Weighted clusters for a Kitaev–Heisenberg-type model on a three-coordinated hexagonal net, K = (−1, −1, −1), J = −0.2

Spins 1/2 with Pauli matrices σ = (X, Y, Z) sit on an infinite three-coordinated hexagonal net. Its 3D cell has twelve sites (A1 to A12), and A12(0,0,1) is A12 shifted by (0,0,1) cells. Each cell's 18 bonds form three symmetry classes:
class 1, K₁ = −1: x-bonds A1–A2, A5–A7, A10–A11; y-bonds A3–A6, A4–A8, A9–A12 (making dimers)
class 2, K₂ = −1: z-bonds A1–A6, A2–A3, A4–A5, A7–A8, A9–A10, A11–A12 (making dimers)
class 3, K₃ = −1: x-bonds A3–A4, A6–A9, A8–A12(0,0,1); y-bonds A1–A10(1,1,0), A2–A5(1,0,0), A7–A11(0,1,1) (making dimers)
H = Σ K σᵞᵢσᵞⱼ + J Σ σᵢ·σⱼ counts each bond once, with J = −0.2. Here γ is the bond's own axis. Bound the ground-state energy per site, e.

Bounds are rounded outwards (lower ones down, upper ones up). Unless stated otherwise, gaps and percentages come from the printed numbers.

Let k₁, k₂, k₃ be the means of ⟨σᵞσᵞ⟩ over each class and c₁, c₂, c₃ those of ⟨σ·σ⟩ over each class. Then e = −0.5 k₁ − 0.5 k₂ − 0.5 k₃ − 0.1 c₁ − 0.1 c₂ − 0.1 c₃. A symmetry that permutes the bonds' axes permutes X, Y and Z with them, by a rotation that includes time reversal if the permutation is odd. One bond is diagonal in Bell states, with levels 1.6, 0.8, −1.2, −1.2. Term by term, e ≥ −(3/2) × 1.2 = −1.8000.

Any state bounds e from above. These repeat a unit along the given cell vectors, perhaps with commuting or disjoint gates on top, so that interval arithmetic can evaluate them on the infinite lattice.
optimized unit | repeated by | e ≤
twelve unentangled spins | (1,0,0) (0,1,0) (0,0,1) | −0.8 + 10⁻⁶
twelve spins with 18 commuting gates exp(−iθSᶻSᶻ), one a bond, in local axes | (1,0,0) (0,1,0) (0,0,1) | −0.9661
one 12-site cluster | (1,0,0) (0,1,0) (0,0,1) | −0.9625
one 12-site cluster joined by three 4-site gates | (1,0,0) (0,1,0) (0,0,1) | −0.9791

For Anderson's cluster bound, spread one cell's total couplings, −6 for k₁, −6 for k₂, −6 for k₃, −1.2 for c₁, −1.2 for c₂ and −1.2 for c₃, over the matching terms in a cluster, to make an operator W. Averaged over its symmetry copies, ⟨W⟩ = 12e in the ground state, so e ≥ λ/12 for its lowest eigenvalue λ. The weights can be tuned, and other terms added with weights that cancel over equivalent places, since neither changes that average. These are five of 37 clusters tried with tuned weights, each the best trade-off of bound and simplicity in its size range, except III, picked as a weaker contrast:
I, a class-2 bond with its four neighbours: A1, A6, A2, A3, A9, A10(1,1,0)
II, A1 with its three neighbours and four further sites: A1, A2, A6, A10(1,1,0), A3, A11(1,1,0), A9(1,1,0), A9
III, a square with its four neighbours: A1, A2, A3, A6, A4, A9, A5(1,0,0), A10(1,1,0)
IV, A1 with its three neighbours and seven further sites: A1, A2, A6, A10(1,1,0), A3, A11(1,1,0), A5(1,0,0), A9(1,1,0), A9, A12(1,1,0), A4
V, a square with its four neighbours and four further sites: A1, A2, A3, A6, A4, A9, A5(1,0,0), A10(1,1,0), A8, A12, A7(1,0,0), A11(1,1,0)

The table has certified lower bounds on e, with the number of free weights in brackets. The gap is from a row's best bound to the best trial state's energy, relative to that energy's magnitude, 0.9791.
cluster | sites | bonds by class | equal weights | tuned weights | added pair terms | added four-site terms | gap | seconds
I | 6 | 2+2+2 | −1.1458 | −1.0900 (2) | −1.0784 (4) | −1.0756 (7) | 9.9% | 0.2
II | 8 | 3+3+2 | −1.1131 | −1.0636 (10) | −1.0501 (47) | not run | 7.3% | 1
III | 8 | 2+2+4 | −1.0722 | none free | none free | none free | 9.5% | 0.1
IV | 11 | 4+4+4 | −1.1343 | −1.0407 (18) | −1.0272 (103) | not run | 4.9% | 27
V | 12 | 6+2+4 | −1.1789 | −1.0516 (2) | −1.0441 (7) | not run | 6.6% | 3
On IV, tuned weights close 60% of the gap from −1.1343 and added pair terms 8.7%. The 11 sites of IV beat the 12 of V by 0.0169.

Number the sites of V from 1 to 12. Each row's terms share its weight evenly.
for | terms | equal weight | mean in a ground state of that W | tuned weight
k₁ | 1–2, 3–4 | −2 | 0.227 | −5.1
k₁ | 5–9, 6–10, 7–11, 8–12 | −4 | 0.894 | −0.9
k₂ | 1–4, 2–3 | −6 | 0.831 | −6
k₃ | 1–8, 2–7, 3–5, 4–6 | −6 | 0.393 | −6
c₁ | 1–2, 3–4 | −0.4 | 0.814 | −1.1
c₁ | 5–9, 6–10, 7–11, 8–12 | −0.8 | 0.987 | −0.1
c₂ | 1–4, 2–3 | −1.2 | 0.865 | −1.2
c₃ | 1–8, 2–7, 3–5, 4–6 | −1.2 | 0.518 | −1.2
Equal weights let k₁ be 0.227 on 1–2 but 0.894 on the equivalent 5–9. Tuning gives these two terms the weights −2.6 and −0.23, and both means become 0.515 in a mixture of the tuned W's lowest states. With these rounded weights, interval Cholesky factorization proves W ≥ −12.6218, so e ≥ −1.0519. The table's −1.0516 comes from a separate certificate, with the weights tuned to seven decimals.

That optimum still tells apart operators that the lattice makes equivalent. Added terms equalize the sets (a), (b) and (c) in turn, each the best of up to four tried, using three of the five further free weights.
set | added terms | mean just before its turn | weight
(a) | X₁X₇, X₂X₈, Y₃Y₆, Y₄Y₅ | 0.193 | −0.12
(a) | X₁X₁₂, X₂X₁₁, Y₃Y₉, Y₄Y₁₀ | 0.271 | 0.12
(b) | X₃X₆, X₄X₅, Y₁Y₇, Y₂Y₈ | 0.395 | 0.77
(b) | X₃X₉, X₄X₁₀, Y₁Y₁₂, Y₂Y₁₁ | 0.245 | −0.77
(c) | Z₁Z₂, Z₃Z₄ | 0.076 | 0.46
(c) | Z₅Z₉, Z₆Z₁₀, Z₇Z₁₁, Z₈Z₁₂ | −0.280 | −0.46
The eight earlier weights are now −4.83, −1.17, −6, −6, −1.56, 0.36, −1.2, −1.2. With this rounding, W ≥ −12.5309, so e ≥ −1.0443, a gain of 0.0076. With unrounded weights, the three steps bring 16%, 7% and 77% of the gain. The table's −1.0441 comes from a separate certificate, with all seven free weights tuned to seven decimals.

The best lower bound is the table's entry for IV with added pair terms, whose certificate isn't printed. So −1.0272 ≤ e ≤ −0.9791, which is 0.1791 to 0.2272 below the unentangled state's −0.8. Diagonalizing 12 sites with periods (1,0,0) (0,1,0) (0,0,1) gives an uncertified −1.0306, which the lower bound rules out for the infinite lattice.
uncertified mean | optimum of cluster IV | best trial state | difference × coefficient in e
k₁ | 0.5493 | 0.5557 | −0.0032
k₂ | 0.5587 | 0.3542 | 0.1023
k₃ | 0.5095 | 0.5513 | −0.0209
c₁ | 0.7615 | 0.8293 | −0.0068
c₂ | 0.7223 | 0.8522 | −0.0130
c₃ | 0.6999 | 0.8042 | −0.0104
The last column adds up to 0.0480, which differs from cluster IV's gap of 0.0481 owing to rounding.

Retuning cluster IV, without added terms, at other values of J gives these bounds, beside some of its uncertified means:
J | e ≥ | c₁ | c₂ | c₃
−0.8 | −1.8286 | 0.94 | 0.94 | 0.93
−0.6 | −1.5520 | 0.91 | 0.91 | 0.90
−0.4 | −1.2864 | 0.87 | 0.86 | 0.85
0 | −0.8334 | 0.55 | 0.58 | 0.51
0.2 | −0.7151 | 0.13 | 0.51 | 0.03
0.6 | −0.8165 | −1.37 | 0.87 | −1.21
Used as a trial state at another J, the original ground state has energy e + (0.5 c₁ + 0.5 c₂ + 0.5 c₃)(J + 0.2), which can't be below that row's bound. Since e ≤ −0.9791, J = 0 gives 0.5 c₁ + 0.5 c₂ + 0.5 c₃ ≥ (−0.8334 + 0.9791)/0.2 ≥ 0.728 and J = −0.8 gives 0.5 c₁ + 0.5 c₂ + 0.5 c₃ ≤ (−1.8286 + 0.9791)/(−0.6) ≤ 1.416.